The Jordan–Wigner solution of an XY model with three-spin terms on an open chain of five sites

Each site has a spin ½ with Pauli matrices X, Y, Z, and a string is a product of these. Enclose the lowest eigenvalue E₀ of
  (a) H = −3X₁X₂ − 3X₂X₃ − 3X₃X₄ − 3X₄X₅ + Y₁Y₂ + Y₂Y₃ + Y₃Y₄ + Y₄Y₅ − X₁Z₂X₃ + 2X₂Z₃X₄ − X₃Z₄X₅
  (b) H = X₁X₂ − X₂X₃ − X₃X₄ + X₄X₅ − Y₁Y₂ + 2Y₂Y₃ + 2Y₃Y₄ − Y₄Y₅ + 2X₁Z₂X₃ + 2X₂Z₃X₄ + 2X₃Z₄X₅
  (c) H = 2X₁X₂ − 3X₂X₃ − 3X₃X₄ + 2X₄X₅ + 2Y₁Y₂ − 3Y₂Y₃ − 3Y₃Y₄ + 2Y₄Y₅ − 3X₁Z₂X₃ + X₂Z₃X₄ − 3X₃Z₄X₅

Bounds, including intermediate ones, are rounded outwards (lower ones down, upper ones up). Percentages come from the rounded numbers as printed.

(a) Let aⱼ = Z₁⋯Zⱼ₋₁Xⱼ and bⱼ = Z₁⋯Zⱼ₋₁Yⱼ, which all anticommute and square to 1. Then X₁X₂ = ia₂b₁, X₂X₃ = ia₃b₂, X₃X₄ = ia₄b₃, X₄X₅ = ia₅b₄, Y₁Y₂ = ia₁b₂, Y₂Y₃ = ia₂b₃, Y₃Y₄ = ia₃b₄, Y₄Y₅ = ia₄b₅, X₁Z₂X₃ = ia₃b₁, X₂Z₃X₄ = ia₄b₂, X₃Z₄X₅ = ia₅b₃. So H = Σ Mⱼₖ iaⱼbₖ. Rotating the a's and the b's separately makes M diagonal, so the levels are Σ ±ε over its singular values ε.

Here M = [[0, 1, 0, 0, 0], [−3, 0, 1, 0, 0], [−1, −3, 0, 1, 0], [0, 2, −3, 0, 1], [0, 0, −1, −3, 0]] and MMᵀ = [[1, 0, −3, 2, 0], [0, 10, 3, −3, −1], [−3, 3, 11, −6, −3], [2, −3, −6, 14, 3], [0, −1, −3, 3, 10]], with characteristic polynomial x⁵ − 46x⁴ + 713x³ − 4600x² + 10624x − 36 = (x − 9)(x⁴ − 37x³ + 380x² − 1180x + 4). Its roots x = ε² give
  ε² = 9, so ε = 3
  0.05 < ε < 0.06, where x⁴ − 37x³ + 380x² − 1180x + 4 goes from about 1.1 to −0.24
  2.53 < ε < 2.54, where it goes from about −4.6 to 4.6
  2.86 < ε < 2.87, where it goes from about 4.0 to −8.0
  4.72 < ε < 4.73, where it goes from about −462 to 7.5
The lowest level is at least −0.06 − 2.54 − 2.87 − 3 − 4.73 = −13.2 and at most −13.160.

So −13.200 ≤ E₀ ≤ −13.160, and the gap 2ε to the next level is at least 0.1. The term-by-term bound, −20, is 52% deeper than this lower bound.

(b) Here M = [[0, −1, 0, 0, 0], [1, 0, 2, 0, 0], [2, −1, 0, 2, 0], [0, 2, −1, 0, −1], [0, 0, 2, 1, 0]] and MMᵀ = [[1, 0, 1, −2, 0], [0, 5, 2, −2, 4], [1, 2, 9, −2, 2], [−2, −2, −2, 6, −2], [0, 4, 2, −2, 5]], with characteristic polynomial x⁵ − 26x⁴ + 213x³ − 640x² + 516x − 64 = (x − 1)(x⁴ − 25x³ + 188x² − 452x + 64). Its roots x = ε² give
  ε² = 1, so ε = 1
  0.38 < ε < 0.39, where x⁴ − 25x³ + 188x² − 452x + 64 goes from about 2.6 to −0.49
  2.21 < ε < 2.22, where it goes from about −2.6 to 0.017
  2.51 < ε < 2.52, where it goes from about 2.2 to −0.89
  3.68 < ε < 3.69, where it goes from about −35 to 27
The lowest level is at least −0.39 − 1 − 2.22 − 2.52 − 3.69 = −9.82 and at most −9.780.

So −9.820 ≤ E₀ ≤ −9.780, and the gap 2ε to the next level is at least 0.76. The term-by-term bound, −16, is 63% deeper than this lower bound.

(c) Here M = [[0, 2, 0, 0, 0], [2, 0, −3, 0, 0], [−3, −3, 0, −3, 0], [0, 1, −3, 0, 2], [0, 0, −3, 2, 0]] and MMᵀ = [[4, 0, −6, 2, 0], [0, 13, −6, 9, 9], [−6, −6, 27, −3, −6], [2, 9, −3, 14, 9], [0, 9, −6, 9, 13]], with characteristic polynomial x⁵ − 71x⁴ + 1517x³ − 11108x² + 29632x − 20736 = (x − 4)(x⁴ − 67x³ + 1249x² − 6112x + 5184). Its roots x = ε² give
  ε² = 4, so ε = 2
  1.03 < ε < 1.04, where x⁴ − 67x³ + 1249x² − 6112x + 5184 goes from about 27 to −49
  2.42 < ε < 2.43, where it goes from about −54 to 64
  4.61 < ε < 4.62, where it goes from about 291 to −211
  6.22 < ε < 6.23, where it goes from about −1268 to 1423
The lowest level is at least −1.04 − 2 − 2.43 − 4.62 − 6.23 = −16.32 and at most −16.280.

So −16.320 ≤ E₀ ≤ −16.280, and the gap 2ε to the next level is at least 2.06. The term-by-term bound, −27, is 65% deeper than this lower bound.